Frustrating spins 1 on a polyhedron of 8 triangles and 2 quadrilaterals

All 8 sites have spin s = 1. H = Σ J Sᵢ·Sⱼ over 16 bonds:
J = 1 on 1–5, 1–8, 2–3, 3–4, 3–7, 4–5, 5–6, 6–8, 7–8
J = x on 1–2, 2–4, 2–7, 4–6, 4–7, 5–8, 6–7
As x rises from 0, bound the first point x* at which the ground state's total spin changes.

Bounds are rounded outwards (lower ones down, upper ones up), and the intercepts and slopes of the states' lines are rounded up. Percentages come from the printed bounds.

Write H = A + xB. For x ≤ 0, Lieb–Mattis applies to the sublattices {1,2,4,6,7} and {3,5,8}, of spins 5×1 = 5 and 3×1 = 3, so S = 2. Let E be the lowest energy with S = 2, and F that of the other 8 sectors. Certified diagonalization (<0.1 s) gives, at x = 0:
S | multiplets | energy ≥ | slope ⟨B⟩ ≤
0 | 91 | −9.939 | 0.329
1 | 232 | −10.890 | 2.898
2 | 280 | −11.699 | 6.297
3 | 238 | −9.803 | 6.346
4 | 154 | −7.250 | 6.448
5 | 76 | −4.093 | 6.543
The 3 sectors left out have energy ≥ −0.320.

Split B into solvable pieces, with S(…) summing spins:
  S₂·S(1,4,7) ≥ −1×(3 + 1) = −4
  0.5 S(4,6,7)² ≥ 0
  S₅·S₈ ≥ −1×(1 + 1) = −2
Subtract the squares' s(s+1) terms, 1.5×2 = 3. So B ≥ −4 − 2 − 3 = −9. By Weyl, F ≥ −10.89 − 9x while E's state at x = 0 gives E ≤ −11.698 + 6.297x, so x* ≥ 0.808/15.297 ≥ 0.0528.

E and F are concave, so they lie above their chords and below their states' lines ⟨A⟩ + x⟨B⟩. The spin holds while one of E's lines is under F's chords, and has changed once one of F's lines is under E's chords. A coarse scan first finds the spin changed at x = 0.5, so start there.
x = 0.5: E ≥ −8.865 with line −11.079 + 4.43x, and F ≥ −9.99 (S = 0) with line −9.661 − 0.655x.
  −11.698 + 6.297x minus F's chord is −0.808 at 0 and 1.4405 at 0.5, so x* ≥ 0.5×0.808/2.2485 ≥ 0.17.
  S = 1's line from x = 0, −10.889 + 2.898x, minus E's chord is 0.81 at 0 and −0.575 at 0.5, so x* ≤ 0.5×0.81/1.385 ≤ 0.30.
x = 0.25: E ≥ −10.178 with line −11.628 + 5.804x, and F ≥ −10.234 (S = 1) with line −10.813 + 2.322x.
  −11.628 + 5.804x minus F's chord is −0.738 at 0 and 0.057 at 0.25, so x* ≥ 0.25×0.738/0.795 ≥ 0.2320.
  −10.813 + 2.322x minus E's chord is 0.886 at 0 and −0.0545 at 0.25, so x* ≤ 0.25×0.886/0.9405 ≤ 0.2356.
x = 0.234: E ≥ −10.2705 with line −11.6393 + 5.8499x, and F ≥ −10.271 (S = 1) with line −10.8239 + 2.3636x.
  −11.6393 + 5.8499x minus F's chord is −0.7493 at 0 and 0.0005766 at 0.234, so x* ≥ 0.234×0.7493/0.7498766 ≥ 0.2338.
  −10.8239 + 2.3636x minus E's chord is 0.8751 at 0 and −0.0003176 at 0.234, so x* ≤ 0.234×0.8751/0.8754176 ≤ 0.2340.

So 0.2338 ≤ x* ≤ 0.2340. The width is 0.086% of the lower end, and Weyl's bound reached 23% of that end. To first order in x, S = 1 would cross at (−10.89 + 11.699)/(6.297 − 2.898) ≈ 0.238. Classical spins start to cant near 0.202. Further diagonalization finds a ground state with S = 1 at x = 0.235; S = 0 at x = 0.5 and 1; S = 1 at x = 1.5; S = 0 at x = 2, 3, 5 and 10.